Masses 1, 1, 1, 2 and 4 with charges 1, 2, 3, 2 and 2 in a 3D trap, at coupling 0.2

In the 3D continuum (ħ = 1), with no exchange symmetry imposed,
H = p₁²/2 + p₂²/2 + p₃²/2 + p₄²/4 + p₅²/8 + r₁²/2 + r₂² + 3r₃²/2 + r₄² + r₅² + 0.4/r₁₂ + 0.6/r₁₃ + 0.4/r₁₄ + 0.4/r₁₅ + 1.2/r₂₃ + 0.8/r₂₄ + 0.8/r₂₅ + 1.2/r₃₄ + 1.2/r₃₅ + 0.8/r₄₅.
Bound the lowest energy E.

Final and intermediate bounds are rounded outwards (lower ones down, upper ones up), with their coefficients rounded in the safe direction. Gaps come from the printed bounds.

1. No repulsion. Dropping the positive repulsion leaves independent oscillators, so E ≥ (3/2)(1 + √2 + √3 + 1 + √2/2) ≥ 8.780.

2. Tangents. By convexity in r², g/r ≥ 3g/(2d) − gr²/(2d³):
d = 2: 0.4/r₁₂ ≥ 0.3 − 0.05r₁₂²/2
d = 1.8: 0.6/r₁₃ ≥ 0.5 − 0.103r₁₃²/2
d = 2: 0.4/r₁₄ ≥ 0.3 − 0.05r₁₄²/2
d = 1.7: 0.4/r₁₅ ≥ 0.3529 − 0.082r₁₅²/2
d = 1.6: 1.2/r₂₃ ≥ 1.125 − 0.293r₂₃²/2
d = 1.6: 0.8/r₂₄ ≥ 0.75 − 0.196r₂₄²/2
d = 1.5: 0.8/r₂₅ ≥ 0.8 − 0.238r₂₅²/2
d = 1.5: 1.2/r₃₄ ≥ 1.2 − 0.356r₃₄²/2
d = 1.5: 1.2/r₃₅ ≥ 1.2 − 0.356r₃₅²/2
d = 1.4: 0.8/r₄₅ ≥ 0.8571 − 0.292r₄₅²/2
The potential is then at least 7.385 + Σ Kᵢⱼrᵢ·rⱼ/2, with K = [0.715, 0.05, 0.103, 0.05, 0.082; 0.05, 1.223, 0.293, 0.196, 0.238; 0.103, 0.293, 1.892, 0.356, 0.356; 0.05, 0.196, 0.356, 1.106, 0.292; 0.082, 0.238, 0.356, 0.292, 1.032].

3. A sum of squares. For symmetric B and the mass matrix M, Σ ‖(∇ⱼ + (Br)ⱼ)ψ‖²/(2mⱼ) ≥ 0 says that the kinetic energy plus r·BM⁻¹Br/2 is at least (3/2)Σ Bᵢᵢ/mᵢ. B = [0.82, 0.02, 0.04, 0.02, 0.05; 0.02, 1.08, 0.11, 0.09, 0.13; 0.04, 0.11, 1.35, 0.16, 0.18; 0.02, 0.09, 0.16, 1.43, 0.21; 0.05, 0.13, 0.18, 0.21, 1.92] leaves
K − BM⁻¹B = [0.039775, 0.005075, 0.01015, 0.008475, 0.0051; 0.005075, 0.035825, 0.01185, 0.009625, 0.00495; 0.01015, 0.01185, 0.0349, 0.00545, −0.0065; 0.008475, 0.009625, 0.00545, 0.038425, −0.00045; 0.0051, 0.00495, −0.0065, −0.00045, 0.03655],
which is diagonally dominant, hence nonnegative. Dropping it, E ≥ 7.385 + (3/2)(0.82 + 1.08 + 1.35 + 1.43/2 + 1.92/4) ≥ 14.052.

4. A Gaussian trial state. In exp(−r·Cr/20), ⟨pᵢ²⟩ = 0.15Cᵢᵢ, and each Cartesian component has the covariance 5C⁻¹. A component of rᵢⱼ has the variance σ² = 5(C⁻¹ᵢᵢ + C⁻¹ⱼⱼ − 2C⁻¹ᵢⱼ), and ⟨1/rᵢⱼ⟩ = √(2/π)/σ. Take C = [8, 0, 1, 1, 1; 0, 10, 1, 1, 1; 1, 1, 13, 2, 2; 1, 1, 2, 14, 2; 1, 1, 2, 2, 17], whose leading minors are 8, 80, 1022, 13826, 226134, with C⁻¹ = [28863, 477, −1800, −1650, −1320; 477, 22995, −1440, −1320, −1056; −1800, −1440, 18234, −2130, −1704; −1650, −1320, −2130, 16892, −1562; −1320, −1056, −1704, −1562, 13826]/226134.
Kinetic energy: 0.075(8 + 10 + 13 + 14/2 + 17/4) ≤ 3.1688
Trap: (15/2)(28863 + 2·22995 + 3·18234 + 2·16892 + 2·13826)/226134 ≤ 6.3345
Repulsion: √(90453.6/π)·(0.4/√50904 + 0.6/√50697 + 0.4/√49055 + 0.4/√45329 + 1.2/√44109 + 0.8/√42527 + 0.8/√38933 + 1.2/√39386 + 1.2/√35468 + 0.8/√33842) ≤ 6.5391
So E ≤ 3.1688 + 6.3345 + 6.5391 ≤ 16.043.

Result: 14.052 ≤ E ≤ 16.043. The gap is 27.4% of the trial energy's rise above step 1, 7.263.

Second case. With no exchange symmetry imposed,
H = p₁²/2 + p₂²/2 + p₃²/2 + p₄²/4 + p₅²/8 + r₁²/2 + r₂² + 3r₃²/2 + r₄² + r₅² + 1/r₁₂ + 1.5/r₁₃ + 1/r₁₄ + 1/r₁₅ + 3/r₂₃ + 2/r₂₄ + 2/r₂₅ + 3/r₃₄ + 3/r₃₅ + 2/r₄₅.

1. No repulsion. Dropping the positive repulsion leaves independent oscillators, so E ≥ (3/2)(1 + √2 + √3 + 1 + √2/2) ≥ 8.78.

2. Tangents. By convexity in r², g/r ≥ 3g/(2d) − gr²/(2d³):
d = 2: 1/r₁₂ ≥ 0.75 − 0.125r₁₂²/2
d = 2: 1.5/r₁₃ ≥ 1.125 − 0.188r₁₃²/2
d = 2: 1/r₁₄ ≥ 0.75 − 0.125r₁₄²/2
d = 2: 1/r₁₅ ≥ 0.75 − 0.125r₁₅²/2
d = 2: 3/r₂₃ ≥ 2.25 − 0.375r₂₃²/2
d = 2: 2/r₂₄ ≥ 1.5 − 0.25r₂₄²/2
d = 2: 2/r₂₅ ≥ 1.5 − 0.25r₂₅²/2
d = 1.8: 3/r₃₄ ≥ 2.5 − 0.515r₃₄²/2
d = 1.8: 3/r₃₅ ≥ 2.5 − 0.515r₃₅²/2
d = 1.8: 2/r₄₅ ≥ 1.666 − 0.343r₄₅²/2
The potential is then at least 15.291 + Σ Kᵢⱼrᵢ·rⱼ/2, with K = [0.437, 0.125, 0.188, 0.125, 0.125; 0.125, 1, 0.375, 0.25, 0.25; 0.188, 0.375, 1.407, 0.515, 0.515; 0.125, 0.25, 0.515, 0.767, 0.343; 0.125, 0.25, 0.515, 0.343, 0.767].

3. A sum of squares. B = [0.63, 0.06, 0.09, 0.07, 0.08; 0.06, 0.96, 0.16, 0.13, 0.13; 0.09, 0.16, 1.13, 0.28, 0.3; 0.07, 0.13, 0.28, 1.12, 0.25; 0.08, 0.13, 0.3, 0.25, 1.54] leaves
K − BM⁻¹B = [0.02435, 0.00805, 0.0042, 0.0037, 0.00025; 0.00805, 0.036525, 0.00725, −0.004725, 0.0061; 0.0042, 0.00725, 0.0347, −0.00405, −0.0025; 0.0037, −0.004725, −0.00405, 0.023975, 0.00025; 0.00025, 0.0061, −0.0025, 0.00025, 0.02955],
which is diagonally dominant, hence nonnegative. Dropping it, E ≥ 15.291 + (3/2)(0.63 + 0.96 + 1.13 + 1.12/2 + 1.54/4) ≥ 20.78.

4. A Gaussian trial state. Take C = [6, 1, 1, 1, 1; 1, 8, 2, 2, 2; 1, 2, 11, 3, 3; 1, 2, 3, 10, 3; 1, 2, 3, 3, 12], whose leading minors are 6, 47, 489, 4327, 45271, with C⁻¹ = [7852, −695, −378, −432, −336; −695, 6271, −693, −792, −616; −378, −693, 4769, −1017, −791; −432, −792, −1017, 5305, −904; −336, −616, −791, −904, 4327]/45271.
Kinetic energy: 0.075(6 + 8 + 11 + 10/2 + 12/4) = 2.475
Trap: (15/2)(7852 + 2·6271 + 3·4769 + 2·5305 + 2·4327)/45271 ≤ 8.941
Repulsion: √(18108.4/π)·(1/√15513 + 1.5/√13377 + 1/√14021 + 1/√12851 + 3/√12426 + 2/√13160 + 2/√11830 + 3/√12108 + 3/√10678 + 2/√11440) ≤ 13.362
So E ≤ 2.475 + 8.941 + 13.362 ≤ 24.78.

Result: 20.78 ≤ E ≤ 24.78. The gap is 25.0% of the trial energy's rise above step 1, 16.

Third case. With no exchange symmetry imposed,
H = p₁²/2 + p₂²/2 + p₃²/2 + p₄²/4 + p₅²/8 + r₁²/2 + r₂² + 3r₃²/2 + r₄² + r₅² + 2/r₁₂ + 3/r₁₃ + 2/r₁₄ + 2/r₁₅ + 6/r₂₃ + 4/r₂₄ + 4/r₂₅ + 6/r₃₄ + 6/r₃₅ + 4/r₄₅.

1. No repulsion. As in the last case.

2. Tangents. By convexity in r², g/r ≥ 3g/(2d) − gr²/(2d³):
d = 2.4: 2/r₁₂ ≥ 1.25 − 0.145r₁₂²/2
d = 2.3: 3/r₁₃ ≥ 1.956 − 0.247r₁₃²/2
d = 2.3: 2/r₁₄ ≥ 1.304 − 0.165r₁₄²/2
d = 2.3: 2/r₁₅ ≥ 1.304 − 0.165r₁₅²/2
d = 2.3: 6/r₂₃ ≥ 3.913 − 0.494r₂₃²/2
d = 2.3: 4/r₂₄ ≥ 2.608 − 0.329r₂₄²/2
d = 2.2: 4/r₂₅ ≥ 2.727 − 0.376r₂₅²/2
d = 2.2: 6/r₃₄ ≥ 4.090 − 0.564r₃₄²/2
d = 2.2: 6/r₃₅ ≥ 4.090 − 0.564r₃₅²/2
d = 2.2: 4/r₄₅ ≥ 2.727 − 0.376r₄₅²/2
The potential is then at least 25.969 + Σ Kᵢⱼrᵢ·rⱼ/2, with K = [0.278, 0.145, 0.247, 0.165, 0.165; 0.145, 0.656, 0.494, 0.329, 0.376; 0.247, 0.494, 1.131, 0.564, 0.564; 0.165, 0.329, 0.564, 0.566, 0.376; 0.165, 0.376, 0.564, 0.376, 0.519].

3. A sum of squares. B = [0.47, 0.08, 0.14, 0.11, 0.11; 0.08, 0.73, 0.25, 0.19, 0.26; 0.14, 0.25, 0.97, 0.34, 0.36; 0.11, 0.19, 0.34, 0.85, 0.29; 0.11, 0.26, 0.36, 0.29, 1] leaves
K − BM⁻¹B = [0.022025, −0.0036, −0.0032, −0.004225, −0.00135; −0.0036, 0.01925, 0.0021, −0.0031, −0.00515; −0.0032, 0.0021, 0.0178, 0.0007, −0.0049; −0.004225, −0.0031, 0.0007, 0.019925, −0.00365; −0.00135, −0.00515, −0.0049, −0.00365, 0.01765],
which is diagonally dominant, hence nonnegative. Dropping it, E ≥ 25.969 + (3/2)(0.47 + 0.73 + 0.97 + 0.85/2 + 1/4) ≥ 30.23.

4. A Gaussian trial state. Take C = [5, 1, 1, 1, 1; 1, 7, 3, 2, 3; 1, 3, 9, 3, 4; 1, 2, 3, 8, 3; 1, 3, 4, 3, 9], whose leading minors are 5, 34, 260, 1760, 11375, with C⁻¹ = [2390, −210, −95, −175, −95; −210, 2065, −420, −175, −420; −95, −420, 1760, −350, −515; −175, −175, −350, 1750, −350; −95, −420, −515, −350, 1760]/11375.
Kinetic energy: 0.075(5 + 7 + 9 + 8/2 + 9/4) ≤ 2.044
Trap: (15/2)(2390 + 2·2065 + 3·1760 + 2·1750 + 2·1760)/11375 ≤ 12.409
Repulsion: √(4550/π)·(2/√4875 + 3/√4340 + 2/√4490 + 2/√4340 + 6/√4665 + 4/√4165 + 4/√4665 + 6/√4210 + 6/√4550 + 4/√4210) ≤ 22.296
So E ≤ 2.044 + 12.409 + 22.296 ≤ 36.75.

Result: 30.23 ≤ E ≤ 36.75. The gap is 23.3% of the trial energy's rise above step 1, 27.97.